Temple's inequality for hard-core bosons on a graph of five sites and five bonds

The bonds ⟨ij⟩ are 1–2, 1–3, 2–4, 3–4, 4–5. N bosons, at most one to a site, have H = Σ [V nᵢnⱼ − t(bᵢ†bⱼ + bⱼ†bᵢ)]. Enclose the lowest eigenvalue E₀ for
  (a) N = 2; t = 1; V = −4
  (b) N = 2; t = 1; V = −1
  (c) N = 2; t = 1; V = 6

Bounds on energies and overlaps are rounded outwards (lower ones down, upper ones up). Percentages come from the rounded numbers as printed.

(a) No off-diagonal element is positive, so by Perron–Frobenius some ground state is nonnegative and has every symmetry. Up to the site permutation (2 3), the amplitudes (with their weights) are ψ₁ on 11000 (2), ψ₂ on 10010 (1), ψ₃ on 10001 (1), ψ₄ on 01100 (1), ψ₅ on 01010 (2), ψ₆ on 01001 (2), ψ₇ on 00011 (1). The weight w counts the configurations that share an amplitude. H is symmetric for the squared norm Σ wψ², and ⟨H⟩ = Σ wψ(Hψ)/Σ wψ². On the amplitudes, H acts as
  (Hψ)₁ = −4ψ₁ − ψ₂ − ψ₄
  (Hψ)₂ = −2ψ₁ − ψ₃ − 2ψ₅
  (Hψ)₃ = −ψ₂ − 2ψ₆
  (Hψ)₄ = −2ψ₁ − 2ψ₅
  (Hψ)₅ = −ψ₂ − ψ₄ − 4ψ₅ − ψ₆
  (Hψ)₆ = −ψ₃ − ψ₅ − ψ₇
  (Hψ)₇ = −2ψ₆ − 4ψ₇

Delete row and column 5. What is left maps (2, 1, 1, 1, 1, 2) to (−10, −5, −3, −4, −3, −10), so none of its levels is below the smallest entry-by-entry ratio of the second vector to the first (Barta). By interlacing, the second level of these equations is at least β = −5. Then ⟨(H − E₀)(H − β)⟩ ≥ 0 gives E₀ ≥ ⟨H⟩ − σ²/(β − ⟨H⟩), for a state of variance σ² with ⟨H⟩ < β (Temple), while E₀ ≤ ⟨H⟩.

ψ = (3, 3, 1, 3, 4, 1, 1) has Hψ = (−18, −15, −5, −14, −23, −6, −6), and
  ⟨ψ|ψ⟩ = 18 + 9 + 1 + 9 + 32 + 2 + 1 = 72
  ⟨ψ|Hψ⟩ = −108 − 45 − 5 − 42 − 184 − 12 − 6 = −402
  ⟨Hψ|Hψ⟩ = 648 + 225 + 25 + 196 + 1058 + 72 + 36 = 2260
So ⟨H⟩ = −402/72 = −67/12 ≤ −5.5833 and σ² = 2260/72 − (402/72)² ≈ 0.2153. In terms of the three sums, Temple's bound is (β⟨ψ|Hψ⟩ − ⟨Hψ|Hψ⟩)/(β⟨ψ|ψ⟩ − ⟨ψ|Hψ⟩), so E₀ ≥ [−5·(−402) − 2260]/[−5·72 + 402] = −125/21 ≥ −5.9524.

ψ = (12, 10, 3, 9, 14, 4, 5) has Hψ = (−67, −55, −18, −52, −79, −22, −28), and
  ⟨ψ|ψ⟩ = 288 + 100 + 9 + 81 + 392 + 32 + 25 = 927
  ⟨ψ|Hψ⟩ = −1608 − 550 − 54 − 468 − 2212 − 176 − 140 = −5208
  ⟨Hψ|Hψ⟩ = 8978 + 3025 + 324 + 2704 + 12482 + 968 + 784 = 29265
So ⟨H⟩ = −5208/927 = −1736/309 ≤ −5.6181 and σ² = 29265/927 − (5208/927)² ≈ 0.0063. Then E₀ ≥ [−5·(−5208) − 29265]/[−5·927 + 5208] = −1075/191 ≥ −5.6283. This state's squared overlap with the ground state is at least (β − ⟨H⟩)/(β − E₀) (Eckart), and so by the lower bound at least 0.983.

Hence −5.6283 ≤ E₀ ≤ −5.6181, a gap of 0.63% of the trial energy's depth below the best unsymmetrized configuration (at −4). Numerically (uncertified) E₀ ≈ −5.6194, so the lower bound has 87% of the slack.

(b) Now
  (Hψ)₁ = −ψ₁ − ψ₂ − ψ₄
  (Hψ)₂ = −2ψ₁ − ψ₃ − 2ψ₅
  (Hψ)₃ = −ψ₂ − 2ψ₆
  (Hψ)₄ = −2ψ₁ − 2ψ₅
  (Hψ)₅ = −ψ₂ − ψ₄ − ψ₅ − ψ₆
  (Hψ)₆ = −ψ₃ − ψ₅ − ψ₇
  (Hψ)₇ = −2ψ₆ − ψ₇

Delete row and column 5. What is left maps (5, 5, 4, 4, 3, 4) to (−14, −14, −11, −10, −8, −10), so β = −14/5.

ψ = (3, 4, 2, 3, 3, 2, 1) has Hψ = (−10, −14, −8, −12, −12, −6, −5), and
  ⟨ψ|ψ⟩ = 18 + 16 + 4 + 9 + 18 + 8 + 1 = 74
  ⟨ψ|Hψ⟩ = −60 − 56 − 16 − 36 − 72 − 24 − 5 = −269
  ⟨Hψ|Hψ⟩ = 200 + 196 + 64 + 144 + 288 + 72 + 25 = 989
So ⟨H⟩ = −269/74 ≤ −3.6351 and σ² = 989/74 − (269/74)² ≈ 0.1507. Then E₀ ≥ [−(14/5)·(−269) − 989]/[−(14/5)·74 + 269] = −393/103 ≥ −3.8156.

ψ = (11, 16, 9, 14, 14, 8, 6) has Hψ = (−41, −59, −32, −50, −52, −29, −22), and
  ⟨ψ|ψ⟩ = 242 + 256 + 81 + 196 + 392 + 128 + 36 = 1331
  ⟨ψ|Hψ⟩ = −902 − 944 − 288 − 700 − 1456 − 464 − 132 = −4886
  ⟨Hψ|Hψ⟩ = 3362 + 3481 + 1024 + 2500 + 5408 + 1682 + 484 = 17941
So ⟨H⟩ = −4886/1331 ≤ −3.6709 and σ² = 17941/1331 − (4886/1331)² ≈ 0.0037. Then E₀ ≥ [−(14/5)·(−4886) − 17941]/[−(14/5)·1331 + 4886] = −3043/828 ≥ −3.6752. This state's squared overlap with the ground state is at least 0.995.

Hence −3.6752 ≤ E₀ ≤ −3.6709, a gap of 0.16% of the trial energy's depth below the best unsymmetrized configuration (at −1). Numerically E₀ ≈ −3.67187, so the lower bound has 77% of the slack.

(c) Now
  (Hψ)₁ = 6ψ₁ − ψ₂ − ψ₄
  (Hψ)₂ = −2ψ₁ − ψ₃ − 2ψ₅
  (Hψ)₃ = −ψ₂ − 2ψ₆
  (Hψ)₄ = −2ψ₁ − 2ψ₅
  (Hψ)₅ = −ψ₂ − ψ₄ + 6ψ₅ − ψ₆
  (Hψ)₆ = −ψ₃ − ψ₅ − ψ₇
  (Hψ)₇ = −2ψ₆ + 6ψ₇

Delete row and column 3. What is left maps (2, 5, 5, 2, 2, 1) to (2, −8, −8, 0, −3, 2), so β = −8/5.

ψ = (1, 3, 4, 1, 1, 3, 1) has Hψ = (2, −8, −9, −4, −1, −6, 0), and
  ⟨ψ|ψ⟩ = 2 + 9 + 16 + 1 + 2 + 18 + 1 = 49
  ⟨ψ|Hψ⟩ = 4 − 24 − 36 − 4 − 2 − 36 = −98
  ⟨Hψ|Hψ⟩ = 8 + 64 + 81 + 16 + 2 + 72 = 243
So ⟨H⟩ = −98/49 = −2 and σ² = 243/49 − (98/49)² ≈ 0.9592. Then E₀ ≥ [−(8/5)·(−98) − 243]/[−(8/5)·49 + 98] = −431/98 ≥ −4.3980.

ψ = (2, 11, 14, 5, 3, 9, 2) has Hψ = (−4, −24, −29, −10, −7, −19, −6), and
  ⟨ψ|ψ⟩ = 8 + 121 + 196 + 25 + 18 + 162 + 4 = 534
  ⟨ψ|Hψ⟩ = −16 − 264 − 406 − 50 − 42 − 342 − 12 = −1132
  ⟨Hψ|Hψ⟩ = 32 + 576 + 841 + 100 + 98 + 722 + 36 = 2405
So ⟨H⟩ = −1132/534 = −566/267 ≤ −2.1198 and σ² = 2405/534 − (1132/534)² ≈ 0.0100. Then E₀ ≥ [−(8/5)·(−1132) − 2405]/[−(8/5)·534 + 1132] = −2969/1388 ≥ −2.1391. This state's squared overlap with the ground state is at least 0.964.

Hence −2.1391 ≤ E₀ ≤ −2.1198, a gap of 0.91% of the trial energy's depth below the best unsymmetrized configuration (at 0). Numerically E₀ ≈ −2.1216, so the lower bound has 91% of the slack.